Bosons with density-assisted hopping on the edge-centred triangular lattice at filling 1

Each site of the infinite edge-centred triangular lattice (a B site divides each bond of a triangular lattice of A sites) holds any number of bosons, n = b†b. An A site (1/4 of all) has 6 neighbours, and a B site has 2 neighbours.
H = −Σ_⟨ij⟩ K_ij + Σ u_i, with K_ij = b_i†b_j + 0.02b_i†(n_i + n_j)b_j + h.c. and u = (3/2)n(n − 1).
Bound e, the lowest energy per site at mean density ⟨n⟩ = 1.

Bounds and percentage ranges are rounded outwards (lower ends down, upper ends up), and the tail's coefficients down. Gaps and other percentages come from the printed numbers.

Anderson's bound writes H as a sum of overlapping cluster Hamiltonians h, each at least its lowest level. A chemical potential handles the density: replacing u by v = u + 1.1n shifts e by 1.1. Each h conserves N = Σ n, so small N can be diagonalized (levels at or near the minimum are rounded down, to certified floors). For the tail of large N, h is bounded by a sum of one-site floors, since K_ij ≤ κ_i + κ_j with κ = 0.98n + 0.04n².
A bond, from A to B, has h = −K₁₂ + (1/6)v₁ + ½v₂. On |0, 2⟩, |1, 1⟩, |2, 0⟩ it is [2.6, −1.02√2, 0; −1.02√2, 11/15, −1.02√2; 0, −1.02√2, 13/15]. For N = 0…5 the lowest levels are 0, −0.65, −0.9771, −0.97, −0.627, 0.052. For whole n the floor is 0.21n² − (157/150)n ≥ n − 299/60 on A and 0.71n² − 1.18n ≥ n − 1.52 on B, so h ≥ N − 6.5034, which is at least −0.5034 from N = 6 on. So e ≥ −1.1 + 3/2 × (−0.9771) ≥ −2.566.

For the star of bonds around an A site, let h be u + 1.08n at the centre, plus the mean of 3u + 3.24n − 6K over its 6 neighbours. For N = 0…10 the lowest levels are 0, −1.654, −2.859, −3.761, −4.416, −4.846, −5.061, −5.0623, −4.849, −4.42, −3.773, and none is below −2.910 from there to N = 14. For whole n the floor is 1.26n² − 6.3n ≥ 1.2n − 11.16 on the centre and 0.71n² − 1.19n ≥ 1.2n − 1.94 on each of 6 tips, so h ≥ 1.2N − 22.8, which is at least −4.8 from N = 15 on. The stars add up to H with u replaced by u + 1.08n, so e ≥ −1.08 + 1/4 × (−5.0623) ≥ −2.346.

Trial states bound e from above. The best Gutzwiller product of one-site states that was found has probabilities P(0), P(1), … ≈ 0.136, 0.398, 0.330, 0.114, 0.020, 0.002, <0.001, … with |⟨b⟩| = 1.19 on A, and 0.341, 0.497, 0.146, 0.015, 0.001, <0.001, … with |⟨b⟩| = 0.88 on B. From its unrounded amplitudes, on-site energy 1.0499 and hopping −3.2696 give e ≤ −2.219. Products of clusters of 2 and 1 sites, holding 1/6 of the bonds, give −2.225. Those of 4 sites, holding 1/2 of the bonds, give −2.238.

In the table, a cluster's bonds first have equal weights within a class, each with its share of its ends. Then each u, n and bond gets its own weight. The chemical potential is optimized for every entry. Sectors up to the listed N (lower for a row's smaller clusters) are certified one by one, on symmetric states, which hold the lowest level by Perron–Frobenius. A double star is a bond and every bond that touches it. An asterisk means that the tail's floor is reached, so a higher N could do better. Gaps from the reweighted bounds to −2.238 are relative to T = 3.27, the size of the hopping energy in the cluster product.
clusters | sites | N ≤ | states in the largest sector | e ≥ (equal) | e ≥ (reweighted) | gap | seconds
bonds | 2 | 24 | 25 | −2.563 | −2.563 | 9.9% | 0.06
hexagons | 6 | 18 | 5803 | −2.371 | −2.371 | 4.1% | 0.7
stars | 7, 3 | 21 | 1844 | −2.373 | −2.346 | 3.3% | 0.5
double stars | 8 | 23 | 51328 | −2.341 | −2.333* | 2.9% | 16

For the double stars, leaving the weights of n, of u or of the bonds unoptimized gives −2.333, −2.339 or −2.338. With all weights free, also making equivalent sites agree on every P(n) up to n = 4 gives −2.331. Thus −2.331 ≤ e ≤ −2.238, and the Gutzwiller bound is too high by 0.58% to 3.5% of T.

With the hopping scaled by s, using reweighted stars:
s | e ≥ | Gutzwiller e ≤ | its largest |⟨b⟩|
1/4 | −0.197 | −0.104 | 0.86
1/2 | −0.787 | −0.684 | 1.06
3/4 | −1.537 | −1.421 | 1.14
5/4 | −3.186 | −3.050 | 1.23
As e is concave in s, the true hopping energy at s = 1 is at least (−3.186 + 2.238)/0.25 = −3.792 and at most (−2.238 + 0.787)/0.5 = −2.902.